Is there a gap in a four-state chain with the moves 01 ↔ 10, 02 ↔ 11 and 13 ↔ 22?

Each site of an infinite chain has the states |0⟩, |1⟩, |2⟩, |3⟩, and H = Σhᵢ, where hᵢ acts on 2 consecutive sites as P₁ + P₂ + P₃ + 2P₄, with orthogonal projectors on
P₁: |01⟩ − 2|10⟩
P₂: |02⟩ − 2|11⟩
P₃: 3|13⟩ − |22⟩
P₄: the span of |21⟩, |30⟩, |33⟩
Bound Δ, the infimum of the positive spectrum over all finite defects and domain walls between zero-energy states.

All bounds are rounded outwards (lower ones down, upper ones up).

The moves conserve the count N(1) + 2N(2) + 3N(3). Up to period 3, the repeating patterns on which no term acts are 0, 23, 032 and 123.

Upper bounds. H maps a finite defect in such patterns only to other shapes and positions of it, and any positive level among these is at least Δ (z is the Bloch phase per step, tried at ±1). A search of hundreds of defects for low levels gave these examples:
- …000 3133 000… and …000 3223 000… form a closed class, which stays in place. On it 10H = [[49,−3], [−3,21]]. Here the lowest level is (35 − √205)/10 ≤ 2.069.
- …000 1 000… only hops, in steps of 1. On it 5H = 5 − 2z − 2z⁻¹. At z = 1 this is 1/5.
- …000 313 000… and …000 322 000… form a closed class, which stays in place. On it 10H = [[29,−3], [−3,1]]. Here the lowest level is (15 − √205)/10 ≤ 0.06822.
- …000 12 000… reaches more than 1000 shapes. Keeping 3, 10, 40, 200, 1000 of them, always adding the narrowest neighbour (widths up to 3, 5, 9, 20, 45), and minimizing ⟨H²⟩/⟨H⟩, which ignores zero modes, gives Δ ≤ 0.393, 0.0772, 0.0261, 0.0260, 0.0260, the last at z = 1.

On 3 sites, h₁+h₂ splits the strings on which it acts into connected classes. Those with the lowest nonzero levels are:
002 011 020 101 110: [[1,−2,0,0,0], [−2,5,0,−2,0], [0,0,1,0,−2], [0,−2,0,5,−2], [0,0,−2,−2,8]]/5, characteristic polynomial x(625x⁴ − 2500x³ + 3150x² − 1300x + 89), eigenvalues 0, 0.0847, 0.650, 1.35, 1.92
012 021 102 111: [[1,0,−2,0], [0,11,0,−2], [−2,0,5,−2], [0,−2,−2,8]]/5, characteristic polynomial 125x⁴ − 625x³ + 975x² − 475x + 8, eigenvalues 0.0175, 0.927, 1.63, 2.43
013 022 103 112: [[11,−3,−4,0], [−3,3,0,−4], [−4,0,8,0], [0,−4,0,8]]/10, characteristic polynomial x(x − 1)(5x² − 10x + 4), eigenvalues 0, (5 − √5)/5, 1, (5 + √5)/5
023 113 122: [[2,−4,0], [−4,17,−3], [0,−3,1]]/10, characteristic polynomial x(25x² − 50x + 7), eigenvalues 0, (5 − 3√2)/5, (5 + 3√2)/5
130 220 (and 1 more with this spectrum): [[29,−3], [−3,1]]/10, characteristic polynomial 5x² − 15x + 1, eigenvalues (15 − √205)/10, (15 + √205)/10
132 213 222: [[9,0,−3], [0,29,−3], [−3,−3,2]]/10, characteristic polynomial 100x³ − 400x² + 319x − 18, eigenvalues 0.0610, 1.01, 2.93
201 210 (and 1 more with this spectrum): [[1,−2], [−2,14]]/5, characteristic polynomial 5x² − 15x + 2, eigenvalues (15 − √185)/10, (15 + √185)/10

Lower bounds. Let εₘ be the least nonzero level of m consecutive terms with open ends. Terms more than 1 apart commute, so their products are ≥ 0, and ‖h‖ ≤ 2. Squaring the block and adding its translates, as Knabe did, then gives Δ ≥ (mεₘ − 2)/(m − 1), which no length below makes positive. A semidefinite program also looks for a γ for which H² − γH splits into positive m-term pieces and positive distant products, so Δ ≥ γ.
m | largest matrix | εₘ ≥ | in the class of | unknowns in the program | γ | seconds
2 | 5 | 0.0174 | 012 | 6 | fails (≈ −1.0) | 0.04
3 | 12 | 0.00276 | 0013 | 73 | fails (≈ −0.095) | 0.1
4 | 37 | 0.00299 | 00013 | 599 | fails (≈ −0.0032) | 0.7
5 | 109 | 0.00137 | 200001 | 4529 | none | 26

So Δ ≤ 0.0260, and none of these lower bounds is positive.